Anticommutation bounds for the Kitaev model in a field on a ring of 5 with a dangling site on each vertex

With Pauli matrices X, Y, Z on 10 sites, H is the sum of
2XᵢXⱼ on i–j = 1–5, 2–3, 4–9
YᵢYⱼ on i–j = 1–6, 2–7, 3–8, 4–5
2ZᵢZⱼ on i–j = 1–2, 3–4, 5–10
−2Zᵢ on every site
Bound its lowest eigenvalue E₀.

Bounds, including those on the stars' eigenvalues, are rounded outwards (lower ones down, upper ones up). Percentages come from the printed bounds.

The 20 terms alone give E₀ ≥ −16×2 − 4×1 = −36. If strings P anticommute in pairs, (Σ cP)² = Σ c². Split H into such groups, and add up their minima:
  2X₁X₅ + Y₁Y₆ + 2Z₁Z₂ ≥ −3
  2X₂X₃ + Y₃Y₈ + 2Z₃Z₄ ≥ −3
  2X₄X₉ + Y₄Y₅ − 2Z₄ ≥ −3
  Y₂Y₇ − 2Z₇ ≥ −√5
  the 9 terms left, one by one, ≥ −18
So E₀ ≥ −3×3 − √5 − 9×2 ≥ −29.237.

Halving some terms between two groups does better:
  X₁X₅ + 0.5Y₁Y₆ + 2Z₁Z₂ ≥ −√5.25
  X₁X₅ + 0.5Y₁Y₆ − 2Z₁ ≥ −√5.25
  X₂X₃ + 0.5Y₂Y₇ − 2Z₂ ≥ −√5.25
  X₂X₃ + 0.5Y₃Y₈ − 2Z₃ ≥ −√5.25
  X₄X₉ + 0.5Y₄Y₅ + 2Z₃Z₄ ≥ −√5.25
  X₄X₉ + 0.5Y₄Y₅ − 2Z₄ ≥ −√5.25
  0.5Y₂Y₇ − 2Z₇ ≥ −√4.25
  0.5Y₃Y₈ − 2Z₈ ≥ −√4.25
  the 5 terms left, one by one, ≥ −10
So E₀ ≥ −6×√5.25 − 2×√4.25 − 5×2 ≥ −27.871.

Or split H into stars, each with the field on a site and half of each of its bonds. Their lowest eigenvalues are at least −3.202 for {1…5}, −2.062 for {6,7,8}, −2.237 for {9} and −3 for {10}, so E₀ ≥ −27.433.

From above, take a stabilizer state with Z₂ = Z₄ = Z₆ = Z₇ = Z₈ = Z₉ = Z₁₀ = +1 and X₁X₅ = Z₃Z₄ = −1. Then Z₃ = Z₃Z₄·Z₄ = −1 (frustrated). The other 10 terms average 0, as each anticommutes with one of these (X₂X₃ with Z₂, X₄X₉ with Z₄, Y₁Y₆ with Z₆, Y₂Y₇ with Z₂, Y₃Y₈ with Z₈, Y₄Y₅ with Z₄, Z₁Z₂ with X₁X₅, Z₅Z₁₀ with X₁X₅, …). So E₀ ≤ −9×2 + 2 = −16.

Diagonalization certifies −18.40898 ≤ E₀ ≤ −18.40897. Relative to that upper bound, the groups are 51% off, the stars 49% and the stabilizer state 13%. A moment bound minimizes ⟨H⟩ requiring only ⟨O†O⟩ ≥ 0, for O in the span of 1 and:
  the 30 single Paulis (87 moments after symmetry): E₀ ≥ −22.775, 24% off
  the 20 terms, knowing only which anticommute (Lovász): E₀ ≥ −27.342, 49% off
  the terms, with their true products (172 moments): E₀ ≥ −19.119, 3.9% off
  + all strings on a site or bond (646 moments, 0.1 s): E₀ ≥ −18.569, 0.87% off
  + products of touching terms (820 moments, 0.3 s): E₀ ≥ −18.453, 0.24% off
  + products of any two terms (3219 moments, 11 s): E₀ ≥ −18.40900, <0.001% off

Uncertified means of each type of term:
term | Lovász | last relaxation | a ground state
XX | −0.314 | −0.709 | −0.709
YY | −0.179 | −0.271 | −0.271
ZZ | −0.938 | 0.104 | 0.193
Z | 0.956 | 0.685 | 0.711